Rydberg blockade on a king's graph with vacancies (7 atoms), at detuning Δ = 1.5

7 atoms sit on a square grid of spacing 1 (dots are empty):
  1  2  .  3  .
  .  4  5  .  6
  .  7  .  .  .
A radius of 1.6 blockades 9 pairs: 1–2, 1–4, 2–4, 2–5, 3–5, 3–6, 4–5, 4–7, 5–7. No such pair may be doubly excited. In units of half the Rabi frequency, H = −Σ σˣᵢ − Δk on the allowed configurations, where k counts excited atoms and Δ = 1.5. Bound the lowest energy E₀.

Bounds, including those on Hψ/ψ, ⟨k⟩ and the cliques' levels, are rounded outwards (lower ones down, upper ones up). Widths come from the printed bounds.

Keeping the blockade only inside the cliques {1,2,4}, {3,6}, {5,7} enlarges the space, which can only lower the energy. Each clique is then a superatom whose drive grows as √size, with lowest level −(1.5 + √(2.25 + 4×3))/2 > −2.638 and −(1.5 + √(2.25 + 4×2))/2 > −2.351, so E₀ ≥ −2.638 − 2×2.351 = −7.34.

Off-diagonal elements are ≤ 0, so E₀ ≥ min Hψ/ψ for any ψ > 0 (Barta). The N(k) configurations with k excitations leave at most F(k) atoms free to be excited. Take ψ = 1ᵏ. Then Hψ/ψ (last column) is lowest for an excited set that leaves the most free:
k | N | such a set | its free atoms | F | −k − 1.5k − F ≥
0 | 1 | {} | {1…7} | 7 | −7
1 | 7 | {6} | {1,2,4,5,7} | 5 | −7.5
2 | 12 | {1,6} | {5,7} | 2 | −7
3 | 5 | {1,3,7} | {} | 0 | −7.5
So this ψ gives E₀ ≥ −7.50. From above, ψ = 1.3ᵏ weights the rows by N×1.69ᵏ ≈ 1, 11.8, 34.3, 24.1. The unrounded weights give ⟨k⟩ ≥ 2.144, so E₀ ≤ −(1.5 + 2/1.3)⟨k⟩ ≤ −6.51.

Now let ψ be any function of k. Barta gives E₀ ≥ −7.26 if every ratio r(k) = ψ(k+1)/ψ(k) has F(k)r(k) ≤ 7.26 − 1.5k − k/r(k−1). Rounding each down:
  r(0) = 7.26/7 → 1.037
  r(1) = (7.26 − 1.5 − 1/1.037)/5 → 0.959
  r(2) = (7.26 − 3 − 2/0.959)/2 → 1.087
and finally 7.26 − 4.5 − 3/1.087 ≈ 0.00011 ≥ 0. This is a tridiagonal eigenproblem with squared off-diagonals (k+1)F(k) = 7, 10, 6. Rayleigh's upper bound replaces F(k) by its mean (k+1)N(k+1)/N(k), giving 7, 2²×12/7 ≈ 6.86, 3²×5/12 ≈ 3.75.

Or each excited atom brings its own factor:
atoms | neighbours | factor | true occupation ≈
6 | 6: {3} | 1.18 | 0.45
1 | 1: {2,4} | 1.12 | 0.44
3 | 3: {5,6} | 1.18 | 0.28
7 | 7: {4,5} | 1.12 | 0.66
2 | 2: {1,4,5} | 1.12 | 0.27
4 | 4: {1,2,5,7} | 0.3 | 0.01
5 | 5: {2,3,4,7} | 1.12 | 0.08
Of the 25 configurations, none is worse than the first of these three:
  {4} excited, {3,6} free: −1.5 − 1/0.3 − 2×1.18 ≥ −7.194
  {4,6} excited, none free: −3 − 1/0.3 − 1/1.18 ≥ −7.181
  {3,4} excited, none free: −3 − 1/1.18 − 1/0.3 ≥ −7.181
So E₀ ≥ −7.194, against −7.50 with one factor.

Barta's and Rayleigh's bounds, each optimized separately, with parameters counted after symmetry and widths relative to the 2.3055 that driving provably gains below −4.5:
  ψ(k), from the two tridiagonal eigenvalues (3 parameters): [−7.2596, −6.5506], 31%
  a factor per excited atom (7 parameters): [−7.1362, −6.7878], 15%
  × a function of k (9 parameters): [−7.0745, −6.7893], 12%
  × a factor per free atom (13 parameters): [−6.8764, −6.8042], 3.1%
  × pair factors at distance 2 in the blockade graph (17 parameters): [−6.8356, −6.8047], 1.3%
  eigenvector (all 25 configurations): [−6.8056, −6.8055]

Eigenvectors also give E₀ ≥ −6.2694 at Δ = 1.25 and −7.3687 at 1.75. By concavity in Δ, the ground state's ⟨k⟩ lies between 4(6.8055 − 6.2694) = 2.1444 and 4(7.3687 − 6.8055) = 2.2528. So a measurement finds one of the 5 maximum independent sets with probability ≥ ⟨k⟩ − 2 ≥ 0.1444 (numerically 0.40).